Density-matrix bounds for methyl vinyl ketone (C₄H₆O) as it twists about C1–C2, (6e, 5o)

The model geometry is Cs, with these bond lengths in Å: C1–C2 1.33; C2–C3 1.48; C3–C4 1.51; C3–O 1.21; C1–H1 1.08; C1–H2 1.08; C2–H3 1.08; C4–H4 1.09; C4–H5, C4–H6 1.09. Angles: C3–C2–C1 121°, C4–C3–C2 114°, O–C3–C2 123°, H3–C2–C1 122°, H1–C1–C2 120°, H2–C1–C2 123°, H4–C4–C3 110°, H5–C4–C3 110°. Dihedrals: H5–C4–C3–C2 59°, C4–C3–C2–C1 180°, O–C3–C2–C1 0°, C3–C2–C1–H1 0°, H2–C1–C2–C3 180°, H4–C4–C3–C2 180°, H3–C2–C1–H1 180°. From there the two halves turn rigidly about C1–C2, until the dihedral H1–C1–C2–C3 is θ = 0°, 20°, 40°, 55°, 70°, 80° and 90°. At each point H is the Coulomb Hamiltonian of 6 electrons in the 5 natural orbitals of a singlet CASSCF/6-31G solution, with 16 inner orbitals kept full. This finite model is defined by its integrals in double precision, and its lower bounds say nothing about the continuum.

Orbitals at 0° (main atomic weights):
1: nonbonding; O 2s 38%, O 2p 29%, C3 2s 13%
2: π(C–C, C–O); O 2p 36%, C3 2p 32%, C2 2p 20%
3: π(C1–C2); C1 2p 36%, C2 2p 31%, O 2p 28%
4: π*(C1–C2, C3–O); C2/C3 2p 41%, C1 2p 38%
5: π*(C–C, C–O); C3 2p 37%, C2 2p 28%, O 2p 17%

E(θ) is H's lowest singlet eigenvalue, in millihartree (mEh) from −229.703 hartree. The correlation energy will mean its depth below the restricted Hartree–Fock solution of H that is reached from Φ, the closed-shell determinant of these orbitals with most weight in that state. How do the lower bounds hold up along this path, and do MP2 or coupled cluster fall below them?

Energy bounds are rounded outwards (lower ones down, upper ones up), and MP2, CCSD and CCSD(T) energies towards E. The bounds' gaps, and the percentages that follow, come from the printed numbers, and are rounded up where marked ≤.

⟨H⟩ is linear in the one- and two-electron density matrices (the moments), so its minimum under conditions that every state obeys is a lower bound, here certified in interval arithmetic. The minimizing moments are called the optimum. With annihilators a, occupations n = a†a and their total N, ⟨B†B⟩ ≥ 0 for any linear combination B of monomials aa (D), a†a† (Q) or a†a (G). For aaa (T1) or a†aa (T2), the three-electron terms cancel in ⟨B†B + BB†⟩ ≥ 0. The moments are spin-invariant, and obey the sum rules ⟨X(N − 6)⟩ = ⟨XS_z⟩ = 0 for X = 1 or a†a.

Full CI gives the trial state Ψ, which is numerically exact, so the gaps below are the lower bounds' own slack.
θ | natural occupations | weight of Φ | correlation energy | E ≤
0° | 2.00 1.93 1.89 0.11 0.07 | 0.91 | 69.6 | −70.428
20° | 2.00 1.93 1.89 0.12 0.07 | 0.91 | 70.4 | −62.239
40° | 2.00 1.93 1.86 0.14 0.07 | 0.90 | 73.3 | −38.530
55° | 2.00 1.92 1.81 0.19 0.07 | 0.87 | 78.0 | −12.242
70° | 2.00 1.92 1.68 0.33 0.08 | 0.80 | 88.3 | 17.766
80° | 2.00 1.92 1.44 0.56 0.08 | 0.69 | 104 | 35.090
90° | 2.00 1.92 1.00 1.00 0.08 | 0.03 | 140 | 42.556
At 90°, Φ's low weight depends on the choice of orbitals: Ψ's leading configuration has two open shells, and mixing those gives a closed-shell determinant with at least half that configuration's weight.

Lower bounds, with each gap as a share of the correlation energy:
θ | DQ | DQG | DQG+T1 | DQG+T1+T2
0° | −96.9 (38%) | −71.592 (1.7%) | −70.508 (0.11%) | −70.429 (≤ 0.0015%)
20° | −88.7 (38%) | −63.460 (1.7%) | −62.322 (0.12%) | −62.240 (≤ 0.0015%)
40° | −64.6 (36%) | −39.925 (1.9%) | −38.626 (0.13%) | −38.531 (≤ 0.0014%)
55° | −37.3 (32%) | −13.853 (2.1%) | −12.357 (0.15%) | −12.243 (≤ 0.0013%)
70° | −11.8 (33%) | 15.885 (2.1%) | 17.617 (0.17%) | 17.764 (≤ 0.0023%)
80° | −7.1 (41%) | 33.132 (1.9%) | 34.924 (0.16%) | 35.089 (≤ 0.00097%)
90° | −8.2 (36%) | 40.799 (1.3%) | 42.407 (0.11%) | 42.555 (≤ 0.00072%)
mean seconds | 0.02 | 0.04 | 0.05 | 0.3

Next is the DQG optimum, uncertified. An eigenvalue is the least value of a condition's mean square over B with coefficients of norm 1 (– if above −10⁻⁵).
θ | DQG gap | largest difference from Ψ's occupations | T1 eigenvalue | T2 eigenvalue | gap closed by T1
0° | 1.164 | 0.0023 | −0.0055 | −0.0094 | 93%
20° | 1.221 | 0.0025 | −0.0057 | −0.0099 | 93%
40° | 1.395 | 0.0031 | −0.0066 | −0.011 | 93%
55° | 1.611 | 0.0036 | −0.0077 | −0.013 | 93%
70° | 1.881 | 0.0037 | −0.0092 | −0.015 | 92%
80° | 1.958 | 0.0072 | −0.011 | −0.017 | 92%
90° | 1.757 | 0.0032 | −0.014 | −0.021 | 92%

At 0°, Ψ has the leading weights |22200⟩ 0.911, |21111⟩ 0.033, |22020⟩ 0.028 (digits are occupations of that point's natural orbitals, in order). The DQG optimum violates T2, for example on orbitals 2 [π(C–C, C–O)], 4 [π*(C1–C2, C3–O)] and 5 [π*(C–C, C–O)]. Take B₁ = a†₂↓a₄↑a₂↑ and B₂ = a†₅↓a₅↑a₄↑ (braces are anticommutators).
rounded mean of | Ψ | DQG
{B₁†, B₁} = n₂↑(1−n₂↓)n₄↑ + (1−n₂↑)n₂↓(1−n₄↑) = n₂↓ − n₂↑n₂↓ + n₂↑n₄↑ − n₂↓n₄↑ | 0.0134 | 0.0060
{B₂†, B₂} = n₄↑n₅↑(1−n₅↓) + (1−n₄↑)(1−n₅↑)n₅↓ | 0.0007 | 0.0002
{B₁†, B₂} = −[n₄↑ + (1−n₄↑)]a†₂↑a†₅↓a₅↑a₂↓ = −a†₂↑a†₅↓a₅↑a₂↓ | −0.0030 | −0.0057
In the last column the cross term's size exceeds the Cauchy–Schwarz limit √(0.0060×0.0002) = 0.0011. For B = B₁ + B₂, ⟨B†B + BB†⟩ = 0.0060 + 0.0002 − 2×0.0057 = −0.0052, against 0.0081 in Ψ. Alone, this 2×2 block gives E ≥ −71.220, closing 32% of the gap.

That optimum also violates T1, for example on orbitals 2 [π(C–C, C–O)], 3 [π(C1–C2)] and 5 [π*(C–C, C–O)]. Take B₁ = a₅↑a₃↑a₂↓ and B₂ = a₅↓a₃↑a₂↑.
rounded mean of | Ψ | DQG
{B₁†, B₁} = n₂↓n₃↑n₅↑ + (1−n₂↓)(1−n₃↑)(1−n₅↑) = 1 − n₂↓ − n₃↑ − n₅↑ + n₂↓n₃↑ + n₂↓n₅↑ + n₃↑n₅↑ | 0.0140 | 0.0063
{B₂†, B₂} = n₂↑n₃↑n₅↓ + (1−n₂↑)(1−n₃↑)(1−n₅↓) | 0.0013 | 0.0006
{B₁†, B₂} = [n₃↑ + (1−n₃↑)]a†₂↓a†₅↑a₅↓a₂↑ = a†₂↓a†₅↑a₅↓a₂↑ | 0.0030 | 0.0057
In the last column the cross term's size exceeds the Cauchy–Schwarz limit √(0.0063×0.0006) = 0.0019. For B = B₁ − B₂, ⟨B†B + BB†⟩ = 0.0063 + 0.0006 − 2×0.0057 = −0.0045, against 0.0093 in Ψ. Alone, this 2×2 block gives E ≥ −71.366, closing 19% of the gap.

At 80°, where the DQG gap is largest in mEh, Ψ has the leading weights |22200⟩ 0.688, |22020⟩ 0.261, |20202⟩ 0.018. The DQG optimum violates T2, for example on orbitals 2 [π(C3–O)], 3, 4 [nonbonding] and 5 [π*(C2–C3, C3–O)]. Take B₁ = a†₂↓a₄↑a₃↑ and B₂ = a†₅↓a₅↑a₄↑.
rounded mean of | Ψ | DQG
{B₁†, B₁} = (1−n₂↓)n₃↑n₄↑ + n₂↓(1−n₃↑)(1−n₄↑) = n₂↓ − n₂↓n₃↑ − n₂↓n₄↑ + n₃↑n₄↑ | 0.0038 | 0.0016
{B₂†, B₂} = n₄↑n₅↑(1−n₅↓) + (1−n₄↑)(1−n₅↑)n₅↓ | 0.0030 | 0.0005
{B₁†, B₂} = −[n₄↑ + (1−n₄↑)]a†₃↑a†₅↓a₅↑a₂↓ = −a†₃↑a†₅↓a₅↑a₂↓ | 0.0022 | 0.0029
In the last column the cross term's size exceeds the Cauchy–Schwarz limit √(0.0016×0.0005) = 0.0009. For B = B₁ − B₂, ⟨B†B + BB†⟩ = 0.0016 + 0.0005 − 2×0.0029 = −0.0037, against 0.0024 in Ψ. Alone, this 2×2 block gives E ≥ 33.246, closing 5.8% of the gap.

That optimum also violates T1, for example on orbitals 2 [π(C3–O)], 3, 4 [nonbonding] and 5 [π*(C2–C3, C3–O)]. Take B₁ = a₃↑a₂↓a₂↑, B₂ = a₄↓a₄↑a₂↑ and B₃ = a₅↓a₄↑a₃↑.
rounded mean of | Ψ | DQG
{B₁†, B₁} = n₂↑n₂↓n₃↑ + (1−n₂↑)(1−n₂↓)(1−n₃↑) = 1 − n₂↑ − n₂↓ − n₃↑ + n₂↑n₂↓ + n₂↑n₃↑ + n₂↓n₃↑ | 0.6968 | 0.7088
{B₂†, B₂} = n₂↑n₄↑n₄↓ + (1−n₂↑)(1−n₄↑)(1−n₄↓) | 0.2804 | 0.2733
{B₃†, B₃} = n₃↑n₄↑n₅↓ + (1−n₃↑)(1−n₄↑)(1−n₅↓) | 0.0133 | 0.0090
{B₁†, B₂} = [n₂↑ + (1−n₂↑)]a†₂↓a†₃↑a₄↓a₄↑ = a†₂↓a†₃↑a₄↓a₄↑ | −0.0148 | −0.0122
{B₁†, B₃} = [n₃↑ + (1−n₃↑)]a†₂↑a†₂↓a₅↓a₄↑ = a†₂↑a†₂↓a₅↓a₄↑ | 0.0423 | 0.0414
{B₂†, B₃} = [n₄↑ + (1−n₄↑)]a†₂↑a†₄↓a₅↓a₃↑ = a†₂↑a†₄↓a₅↓a₃↑ | 0.0439 | 0.0489
For B = B₁ + 2B₂ − 11B₃, the last column gives ⟨B†B + BB†⟩ = 0.7088 + 4×0.2733 + 121×0.0090 − 4×0.0122 − 22×0.0414 − 44×0.0489 = −0.2202, against 0.5063 in Ψ. Alone, this 3×3 block gives E ≥ 33.241, closing 5.6% of the gap.

At 90°, Ψ has the leading weights |22110⟩ 0.887, |22200⟩ 0.031, |22020⟩ 0.030. The DQG optimum violates T1, for example on orbitals 2 [π(C3–O)], 3 [nonbonding] and 4 [C1 2p]. Take B₁ = a₄↓a₃↑a₂↑ and B₂ = a₄↓a₄↑a₂↑.
rounded mean of | Ψ | DQG
{B₁†, B₁} = n₂↑n₃↑n₄↓ + (1−n₂↑)(1−n₃↑)(1−n₄↓) = 1 − n₂↑ − n₃↑ − n₄↓ + n₂↑n₃↑ + n₂↑n₄↓ + n₃↑n₄↓ | 0.4600 | 0.4670
{B₂†, B₂} = n₂↑n₄↑n₄↓ + (1−n₂↑)(1−n₄↑)(1−n₄↓) | 0.0314 | 0.0265
{B₁†, B₂} = [n₂↑n₄↓ − (1−n₂↑)(1−n₄↓)]a†₃↑a₄↑ = −(1 − n₂↑ − n₄↓)a†₃↑a₄↑ | 0.1196 | 0.1217
In the last column the cross term's size exceeds the Cauchy–Schwarz limit √(0.4670×0.0265) = 0.1112. For B = B₁ − 4B₂, ⟨B†B + BB†⟩ = 0.4670 + 16×0.0265 − 8×0.1217 = −0.0826, against 0.0056 in Ψ. Alone, this 2×2 block, the better of two tried, gives E ≥ 40.934, closing 7.7% of the gap.

MP2, CCSD (iterated from the CISD amplitudes) and CCSD(T) are floating-point values for the same H, on the restricted Hartree–Fock solution that Φ relaxes to. A value below a lower bound is marked with the first rung that shows it. Unmarked values lie above E.
θ | HOMO–LUMO gap (hartree) | MP2 | CCSD | CCSD(T)
0° | 0.54 | −39.8 | −70.14 | −70.348
20° | 0.53 | −30.9 | −61.94 | −62.156
40° | 0.50 | −4.6 | −38.17 | −38.438
55° | 0.45 | 26.3 | −11.79 | −12.148
70° | 0.39 | 66.8 | 18.45 | 17.797
80° | 0.34 | 100.5 | 36.11 | 34.79 < DQG+T1
90° | 0.29 | 142.5 | 44.14 | 40.4 < DQG
CCSD(T) is below this H's exact energy at 80° and 90°, at 90° by at least 42.555 − 40.4 = 2.155 mEh (1.5% of the correlation energy).

One point's lower bound and another's upper bound enclose E(90°) − E(0°), which the trial energies put at 112.984.
conditions | at least | at most | width over that
DQG | 40.799 − (−70.428) = 111.227 | 42.556 − (−71.592) = 114.148 | 2.6%
DQG+T1 | 42.407 − (−70.428) = 112.835 | 42.556 − (−70.508) = 113.064 | 0.20%
DQG+T1+T2 | 42.555 − (−70.428) = 112.983 | 42.556 − (−70.429) = 112.985 | 0.0018%
DQG proves that 0° is the lowest of these points in this orbital space, whereas DQ cannot rule out 20°.